Four strictly correlated electrons in a row of three Gaussian dots

On a continuous line, the density ρ is a sum of normalized peaks, with weights 1 for exp(−0.5x²), 1.25 for exp(−2(x − 3)²) and 1.75 for exp(−(x − 6)²). Pairs at distance d repel with w = 1/(d + 1). V is the least mean repulsion of any plan, a joint distribution of the four positions with density ρ.

Bounds on the repulsion are rounded outwards (lower ones down, upper ones up), but the terms of a sum to the nearest. Gaps come from the printed numbers.

Let N(x) be the mean number to the left of x. For falling, convex w, Seidl's plan is optimal (Colombo, De Pascale and Di Marino): draw t uniformly from (0, 1), and put the electrons where N(x) = t, t + 1, t + 2 and t + 3. It keeps the count in every interval as steady as whole numbers allow. Here the electrons' territories meet at x = 1.97, 3.42 and 5.87.

To bound its energy, cut t into K equal slices. Since w is convex, a pair's mean repulsion in a slice is at least w at its mean distance (Jensen), and at most the chord of w there, drawn across all distances that the positions' ranges allow (w at the least, if they are unbounded). For K = 5, with the chords from unrounded positions:
t | ranges of the positions | mean positions | repulsion ≥ | ≤
0 to 0.2 | −∞ to −0.84, 1.97 to 2.51, 3.42 to 3.87, 5.87 to 6.08 | −1.3998, 2.2984, 3.6039, 5.9746 | 0.2128 + 0.1666 + 0.1194 + 0.4337 + 0.2138 + 0.2967 ≥ 1.443 | 1.549
0.2 to 0.4 | −0.84 to −0.25, 2.51 to 2.77, 3.87 to 5.03, 6.08 to 6.29 | −0.532, 2.648, 4.553, 6.180 | 0.2392 + 0.1643 + 0.1297 + 0.3442 + 0.2207 + 0.3807 ≥ 1.478 | 1.535
0.4 to 0.6 | −0.25 to 0.25, 2.77 to 2.98, 5.03 to 5.40, 6.29 to 6.53 | 0.000, 2.875, 5.237, 6.402 | 0.2581 + 0.1603 + 0.1351 + 0.2974 + 0.2209 + 0.4619 ≥ 1.533 | 1.549
0.6 to 0.8 | 0.25 to 0.84, 2.98 to 3.18, 5.40 to 5.66, 6.53 to 6.85 | 0.532, 3.077, 5.536, 6.677 | 0.2821 + 0.1666 + 0.1400 + 0.2891 + 0.2174 + 0.4671 ≥ 1.562 | 1.578
0.8 to 1 | 0.84 to 1.97, 3.18 to 3.42, 5.66 to 5.87, 6.85 to ∞ | 1.331, 3.295, 5.767, 7.196 | 0.3374 + 0.1840 + 0.1457 + 0.2880 + 0.2040 + 0.4117 ≥ 1.570 | 1.735

Averaging over the slices, with the last upper bound standing for V in gap/V:
K | V ≥ | V ≤ | gap/V | time
1 | 1.49 | 3.48 | 131% | 0.01 s
2 | 1.50 | 1.88 | 25% | 0.02 s
5 | 1.5172 | 1.5892 | 4.7% | 0.04 s
20 | 1.5213 | 1.5287 | 0.49% | 0.1 s
100 | 1.52168 | 1.52241 | 0.048% | 0.6 s
500 | 1.521717 | 1.521810 | 0.0061% | 3 s

The dual certificate is the Kantorovich potential u, whose slope at x is the leftward force from the other electrons when one is at x. With u(−∞) = 0, uncertified and from unrounded positions:
x | ρ | N(x) | the others | u′ | u
−2 | 0.054 | 0.023 | 2.1, 3.5, 5.9 | 0.08 | 0.47
−1 | 0.24 | 0.159 | 2.4, 3.7, 6.0 | 0.10 | 0.56
0 | 0.40 | 0.500 | 2.9, 5.2, 6.4 | 0.11 | 0.66
1 | 0.24 | 0.841 | 3.2, 5.7, 6.9 | 0.15 | 0.78
2 | 0.19 | 1.006 | −2.5, 3.4, 5.9 | 0.18 | 0.97
3 | 1.0 | 1.624 | 0.3, 5.4, 6.6 | 0.06 | 1.11
4 | 0.15 | 2.226 | −0.8, 2.6, 6.1 | −0.09 | 1.05
5 | 0.36 | 2.388 | −0.3, 2.8, 6.3 | 0.07 | 1.04
6 | 0.99 | 3.125 | −1.2, 2.4, 3.6 | −0.15 | 1.10
7 | 0.36 | 3.862 | 1.1, 3.2, 5.7 | −0.26 | 0.84

Moving the peaks, with their shapes fixed (K = 200):
centres | V ≥ | V ≤
0, 1.5, 3 | 2.23569 | 2.23609
0, 2.25, 4.5 | 1.79820 | 1.79853
0, 4.5, 9 | 1.20758 | 1.20790
0, 6, 12 | 1.03552 | 1.03593